Three charges in a plane, odd under reflection: a lower bound from the local energy, built term by term

Particles 1, 2 and 3 move in the xy plane with masses 1, 1 and 1 and charges −1, −1 and 4, and their centre of mass is at rest. The distances of 1 and 2 from 3 are a and b, and from each other u. Throughout, ∇² stands for Σ∇ᵢ²/mᵢ and ∇f·∇g for Σ∇ᵢf·∇ᵢg/mᵢ, summed over the moving particles. E is the lowest level with orbital angular momentum 0 whose spatial wave function is odd under y → −y. In units with ħ = 1, in which the Coulomb energy of unit charges at unit distance is 1,
  H = −∇²/2 + V, with V = −4/a − 4/b + 1/u.
A large variational calculation gives E ≈ −3.12338 (computed), and the continuum for this symmetry starts at −16/9 (the symmetry rules out s orbitals). The task is to prove a lower bound without a basis set.

The configurations are |a − b| ≤ u ≤ a + b. The cosines of the triangle's angles at 1, 2 and 3 are c₁ = (a² + u² − b²)/(2au), c₂ = (b² + u² − a²)/(2bu) and c = (a² + b² − u²)/(2ab). The Cartesian coordinates x₁, y₁, x₂, y₂ are measured from 3. The lowest state is unique and has no nodes beyond those that its symmetry forces, so it is χ times a function of a, b and u that is symmetric in a and b, where χ = x₁y₂ − y₁x₂. As ∇²χ = 0, ∇²(χf) = χΔf, where Δf = ∇²f + 2∇χ·∇f/χ. Then
  |∇a|² = 2, |∇b|² = 2, |∇u|² = 2, ∇a·∇b = c, ∇a·∇u = c₁, ∇b·∇u = c₂, Δa = 6/a, Δb = 6/b, Δu = 6/u.

The local energy of φ = χ exp(−S) is
  W = Hφ/φ = V + ΔS/2 − |∇S|²/2.
For any state ψ of this form, integration by parts gives ⟨ψ|H − W|ψ⟩ = ∫|∇ψ − ψ∇φ/φ|²/2 ≥ 0, so E ≥ inf W (Barta's inequality). Here S must be finite inside the region. It may have cusps, but no kink across a surface, which would add a delta function to W. W is concave in the coefficients of S, so optimizing them is a convex problem with one constraint for each configuration, and only a few constraints are active. Adding a multiple of f to S changes W at the rate Δf/2 − ∇S·∇f. It can raise the best bound by at most its coefficient times the sum of these rates, weighted by the active constraints' Lagrange multipliers. Limits are for ε → 0⁺. Where W diverges, the constraint is that its leading coefficient is not negative, and the rates are those of that coefficient. The rates use the printed coefficients. Multipliers and optimized values are only computed. The multipliers add up to 1, apart from those where W diverges, and negligible ones are left out. “Proved” means that W ≥ the bound, with its denominators cleared, was verified rigorously for all configurations by Bernstein subdivision. Proved bounds are rounded down, and the gaps and their percentages come from the bounds and E as printed.

Start with S = α(a + b) + βu, for which
  W = (3α − 4)/a + (3α − 4)/b + (3β + 1)/u − 2α² − β² − α²c − αβc₁ − αβc₂.
With β = 0 and α = 1.34, E ≥ −5.4 is proved, which leaves a gap of 2.3 to the computed E.
At the optimum, the active constraints are:
  (1) a = 1/ε + 2, b = 2, u = 1/ε (particle 1 far away, in line on the same side of 3): W → −3α² − β² + 3α/2 − 2, multiplier 1
  (2) a = 2 + ε, b = ε, u = 2 (particle 2 at 3, in line on the same side of 3): εW → 3α − 4, multiplier 2.2
Constraint (1) lies on a = 1/ε + b, u = 1/ε, where
  W → (3α − 4)/b − (1.5α + 0.5β)² − 3(α − β)²/4.

Each new term comes from a scan of simple ones, with constants sized from the variational wave function. Every candidate in turn is added, with all the coefficients roughly optimized, and one is picked by how much of the gap it closes, with a penalty for a long Δf. The other candidates shown are sampled afterwards, favouring those that gain, but leaving out any that beat it or nearly tie. Pairs of the candidates shown are tried too, though some may be skipped. A pair is kept only if it looks clearly better than those tried that include the term picked and have no tiny coefficient. The search also tries dropping a term that it added earlier, or changing any constant in it. These tries are reported only when they are adopted.

Round 1. About 110 candidates are tried for a term γf, including these:
  f = u²/(3 + a + b), Δf = 16/(3 + a + b) − 6u²/(a(3 + a + b)²) − 6u²/(b(3 + a + b)²) − 4u(c₁ + c₂)/(3 + a + b)² + 4u²(2 + c)/(3 + a + b)³.
  f = ln(0.5 + a − b + u) + ln(0.5 − a + b + u).
  f = b²/(1 + a + u) + a²/(1 + b + u).
  f = ln(5 + a) + ln(5 + b), Δf = 6/(a(5 + a)) − 2/(5 + a)² + 6/(b(5 + b)) − 2/(5 + b)².
  f = b²/(a + u) + a²/(b + u), Δf = 16/(a + u) − 6b²/(a(a + u)²) − 6b²/(u(a + u)²) − 4b(c + c₂)/(a + u)² + 4b²(2 + c₁)/(a + u)³ + 16/(b + u) − 6a²/(b(b + u)²) − 6a²/(u(b + u)²) − 4a(c + c₁)/(b + u)² + 4a²(2 + c₂)/(b + u)³.
  f = u²/(10 + a + b)², Δf = 16/(10 + a + b)² − 12u²/(a(10 + a + b)³) − 12u²/(b(10 + a + b)³) − 8u(c₁ + c₂)/(10 + a + b)³ + 12u²(2 + c)/(10 + a + b)⁴.
The rates are left out, because not all their weighted sums are reliable.
With all the coefficients optimized again:
  f | best γ | bound
  u²/(3 + a + b) | no gain (meaning under about 1% of what is left to gain)
  ln(0.5 + a − b + u) + ln(0.5 − a + b + u) | no gain
  b²/(1 + a + u) + a²/(1 + b + u) | −0.42 | −3.81
  ln(5 + a) + ln(5 + b) | 9.0 | −3.63
  b²/(a + u) + a²/(b + u) | −0.15 | −4.30
  u²/(10 + a + b)² | no gain
Keep ln(5 + a) + ln(5 + b), so that S = α(a + b) + βu + γ(ln(5 + a) + ln(5 + b)).
With γ = 9, β = 0.5 and α = −0.3, E ≥ −3.66 is proved, which leaves a gap of 0.54.
At the optimum, the active constraint is:
  (1) a = 2.07, b = 0.69, u = 1.85 (62° apart as seen from 3): multiplier 1

Round 2. About 110 candidates are tried for a term δf, including these:
  f = u²/(1 + a + b)², Δf = 16/(1 + a + b)² − 12u²/(a(1 + a + b)³) − 12u²/(b(1 + a + b)³) − 8u(c₁ + c₂)/(1 + a + b)³ + 12u²(2 + c)/(1 + a + b)⁴.
  f = ln(0.5 + a) + ln(0.5 + b), Δf = 6/(a(0.5 + a)) − 2/(0.5 + a)² + 6/(b(0.5 + b)) − 2/(0.5 + b)².
  f = ab/(a + b + u), Δf = 6a/(b(a + b + u)) + 6b/(a(a + b + u)) + 2c/(a + b + u) − 2a(5 + c + c₂)/(a + b + u)² − 6ab/(u(a + b + u)²) − 2b(5 + c + c₁)/(a + b + u)² + 4ab(3 + c + c₁ + c₂)/(a + b + u)³.
  f = ln(2 + a² + b²), Δf = 4(16 + 5a² + 5b² + u²)/(2 + a² + b²)².
One more from the sample is left out, because its weighted sum of rates is unreliable.
With all the coefficients optimized again:
  f | rate at (1) | best δ | bound
  u²/(1 + a + b)² | 0.28 | 0.69 | −3.46
  ln(0.5 + a) + ln(0.5 + b) | −0.29 | −0.16 | −3.61
  ab/(a + b + u) | 0.30 | 0.79 | −3.39
  ln(2 + a² + b²) | −0.56 | −0.32 | −3.51
Keep ab/(a + b + u), so that S = α(a + b) + βu + γ(ln(5 + a) + ln(5 + b)) + δab/(a + b + u).
With δ = 0.8, γ = 3, β = 0.44 and α = 0.46, E ≥ −3.4 is proved, which leaves a gap of 0.28.
At the optimum, the active constraints are:
  (1) a = 1.97, b = 0.89, u = 1.86 (70° apart as seen from 3): multiplier 0.99
  (2) a = 0.1, b = 0.1, u = 0.2 (in line on opposite sides of 3): multiplier 0.01
Constraint (2) lies on a = 0.5u, b = 0.5u, where
  W = 3(64α + 16β + 7δ − 80)/(16u) + 12γ/(u(5 + 0.5u)) − 2γ/(5 + 0.5u)² − (α/2 + β/2 + δ/16 + γ/(2(5 + 0.5u)))² − 3(α + β + δ/8 + γ/(5 + 0.5u))²/4.

Round 3. About 110 candidates are tried for a term ηf, including these:
  f = ln(2 + a² + b²).
  f = ln(3 + (a − b)²), Δf = 12(a − b)/(a(3 + (a − b)²)) − 12(a − b)/(b(3 + (a − b)²)) + 4(2 − c)/(3 + (a − b)²) + 8(a − b)²(c − 2)/(3 + (a − b)²)².
  f = (a − b)²/(1 + a + b)², Δf = 12(a − b)/(a(1 + a + b)²) − 12(a − b)/(b(1 + a + b)²) + 4(2 − c)/(1 + a + b)² − 12(a − b)²/(a(1 + a + b)³) − 12(a − b)²/(b(1 + a + b)³) + 12(2 + c)(a − b)²/(1 + a + b)⁴.
  f = u²/(3 + a + b)², Δf = 16/(3 + a + b)² − 12u²/(a(3 + a + b)³) − 12u²/(b(3 + a + b)³) − 8u(c₁ + c₂)/(3 + a + b)³ + 12u²(2 + c)/(3 + a + b)⁴.
  f = ln(5 + a² + b²), Δf = 4(40 + 5a² + 5b² + u²)/(5 + a² + b²)².
  f = b/(1 + a + u) + a/(1 + b + u).
With all the coefficients optimized again:
  f | rates at (1), (2) | weighted sum | best η | bound
  ln(2 + a² + b²) | −0.45, 7.6 | −0.37 | −0.040 | −3.384
  ln(3 + (a − b)²) | −0.54, 2 | −0.51 | −0.015 | −3.387
  (a − b)²/(1 + a + b)² | 0.076, 4.2 | 0.12 | 0.26 | −3.374
  u²/(3 + a + b)² | 0.069, 0.47 | 0.073 | 1.7 | −3.292
  ln(5 + a² + b²) | −0.21, 3.1 | −0.18 | −0.077 | −3.382
  b/(1 + a + u) + a/(1 + b + u) | −0.12, 39 | 0.27 | 0.81 | −3.296
Keep u²/(3 + a + b)², so that S = α(a + b) + βu + γ(ln(5 + a) + ln(5 + b)) + δab/(a + b + u) + ηu²/(3 + a + b)².
With η = 1.7, δ = 0.8, γ = 3, β = 0.22 and α = 0.51, E ≥ −3.296 is proved, which leaves a gap of 0.17.
At the optimum, the active constraints are:
  (1) a = 1.8, b = 1.1, u = 1.68 (66° apart as seen from 3): multiplier 0.91
  (2) a = 2.89, b = 0.33, u = 3.22 (in line on opposite sides of 3): multiplier 0.09
  (3) a = 0.5ε, b = 0.5ε, u = ε (both at 3, in line on opposite sides of 3): εW → 12α + 3β + 12γ/5 + 21δ/16 − 15, multiplier 0.04

Round 4. About 100 candidates are tried for a term ζf, including these:
  f = ln(1 + a + b − u), Δf = 6/(a(1 + a + b − u)) + 6/(b(1 + a + b − u)) − 6/(u(1 + a + b − u)) − 2(3 + c − c₁ − c₂)/(1 + a + b − u)².
  f = ab/(3 + a + b)², Δf = 6a/(b(3 + a + b)²) + 6b/(a(3 + a + b)²) + 2c/(3 + a + b)² − 4a(5 + c)/(3 + a + b)³ − 4b(5 + c)/(3 + a + b)³ + 12ab(2 + c)/(3 + a + b)⁴.
  f = a²/(5 + a + b + u) + b²/(5 + a + b + u).
  f = ln(20 + u²), Δf = 16/(20 + u²) − 8u²/(20 + u²)².
  f = b²/(3 + a + u)² + a²/(3 + b + u)².
With all the coefficients optimized again:
  f | rates at (1), (2), (3) | weighted sum | best ζ | bound
  ln(1 + a + b − u) | −1.1, 9.2, 9 | 0.19 | 0.089 | −3.276
  ab/(3 + a + b)² | −0.051, 0.41, 0 | −0.0095 | −1.1 | −3.285
  a²/(5 + a + b + u) + b²/(5 + a + b + u) | −0.12, 0.51, 0 | −0.063 | −0.30 | −3.273
  ln(20 + u²) | 0.080, −0.42, 0 | 0.035 | 2.0 | −3.251
  b²/(3 + a + u)² + a²/(3 + b + u)² | −0.015, −0.037, 0 | −0.017 | −0.57 | −3.284
Keep ln(20 + u²), so that S = α(a + b) + βu + γ(ln(5 + a) + ln(5 + b)) + δab/(a + b + u) + ηu²/(3 + a + b)² + ζ ln(20 + u²).
With ζ = 2, η = 1.2, δ = 0.7, γ = 4.4, β = −0.05 and α = 0.306, E ≥ −3.255 is proved, which leaves a gap of 0.13.
At the optimum, the active constraints are:
  (1) a = 1.8, b = 0.96, u = 1.52 (58° apart as seen from 3): multiplier 0.6
  (2) a = 2.46, b = 0.98, u = 2.37 (73° apart as seen from 3): multiplier 0.25
  (3) a = 3.4, b = 0.6, u = 4 (in line on opposite sides of 3): multiplier 0.15
  (4) a = 0.5ε, b = 0.5ε, u = ε (both at 3, in line on opposite sides of 3): εW → 12α + 3β + 12γ/5 + 21δ/16 − 15, multiplier 0.044

Round 5. Try other constants in the term u²/(3 + a + b)², written as u²/(k + a + b)²:
  k = 0.5: −3.255
  k = 1: −3.221
  k = 10: −3.290
  k = 20: −3.303
Keep k = 1, so that S = α(a + b) + βu + γ(ln(5 + a) + ln(5 + b)) + δab/(a + b + u) + ηu²/(1 + a + b)² + ζ ln(20 + u²).
With ζ = 2.3, η = 0.4, δ = 0.66, γ = 4.7, β = −0.077 and α = 0.26, E ≥ −3.225 is proved, which leaves a gap of 0.10.
At the optimum, the active constraints are:
  (1) a = 2.73, b = 0.98, u = 2.6 (72° apart as seen from 3): multiplier 0.45
  (2) a = 1.67, b = 0.95, u = 1.29 (50° apart as seen from 3): multiplier 0.39
  (3) a = 2.29, b = 0.57, u = 2.86 (in line on opposite sides of 3): multiplier 0.14
  (4) a = 0.65, b = 0.65, u = 1.3 (in line on opposite sides of 3): multiplier 0.02
  (5) a = 0.5ε, b = 0.5ε, u = ε (both at 3, in line on opposite sides of 3): εW → 12α + 3β + 12γ/5 + 21δ/16 − 15, multiplier 0.028

Round 6. About 90 candidates are tried for a term κf, including these:
  f = ab/(3 + a + b)².
  f = abu/(20 + a + b + u)².
  f = ln(20 + a² + b²), Δf = 4(160 + 5a² + 5b² + u²)/(20 + a² + b²)².
  f = b²/(3 + a + u) + a²/(3 + b + u).
  f = b(a − u)/(1 + a + u) + a(b − u)/(1 + b + u).
  f = b²/(10 + a + u)² + a²/(10 + b + u)².
  f = ln(0.3 + a + b − u), Δf = 6/(a(0.3 + a + b − u)) + 6/(b(0.3 + a + b − u)) − 6/(u(0.3 + a + b − u)) − 2(3 + c − c₁ − c₂)/(0.3 + a + b − u)².
With all the coefficients optimized again:
  f | rates at (1), (2), (3), (4), (5) | weighted sum | best κ | bound
  ab/(3 + a + b)² | −0.025, −0.046, 0.12, 0.075, 0 | −0.011 | −2.5 | −3.211
  abu/(20 + a + b + u)² | −0.0036, 0.0015, 0.025, 0.0086, 0 | 0.0026 | 2.2 | −3.218
  ln(20 + a² + b²) | −0.16, −0.033, 0.33, 0.58, 0 | −0.027 | −0.64 | −3.208
  b²/(3 + a + u) + a²/(3 + b + u) | −0.54, −0.28, 1.2, 2.4, 0 | −0.14 | −0.15 | −3.209
  b(a − u)/(1 + a + u) + a(b − u)/(1 + b + u) | 0.65, −0.83, 1.5, −1.0, 0 | 0.16 | 0.036 | −3.216
  b²/(10 + a + u)² + a²/(10 + b + u)² | −0.020, −0.0094, 0.043, 0.084, 0 | −0.0050 | −4.5 | −3.207
  ln(0.3 + a + b − u) | −1.6, −2.5, 18, 23, 30 | 2.1 | 0.023 | −3.203
Keep ln(0.3 + a + b − u), so that S = α(a + b) + βu + γ(ln(5 + a) + ln(5 + b)) + δab/(a + b + u) + ηu²/(1 + a + b)² + ζ ln(20 + u²) + κ ln(0.3 + a + b − u).
With κ = 0.02, ζ = 2.2, η = 0.52, δ = 0.75, γ = 3.8, β = −0.077 and α = 0.378, E ≥ −3.207 is proved, which leaves a gap of 0.084.

In all, S = 0.378(a + b) − 0.077u + 3.8(ln(5 + a) + ln(5 + b)) + 0.75ab/(a + b + u) + 0.52u²/(1 + a + b)² + 2.2 ln(20 + u²) + 0.02 ln(0.3 + a + b − u)
gives E ≥ −3.207. The gap is 3.7% of the first one, and 6.2% of the binding energy. Optimized, all the terms give −3.203, and leaving out one that was added earlier would give:
  without ln(5 + a) + ln(5 + b): −3.52
  without ab/(a + b + u): −3.37
  without u²/(1 + a + b)²: −3.306
  without ln(20 + u²): −3.34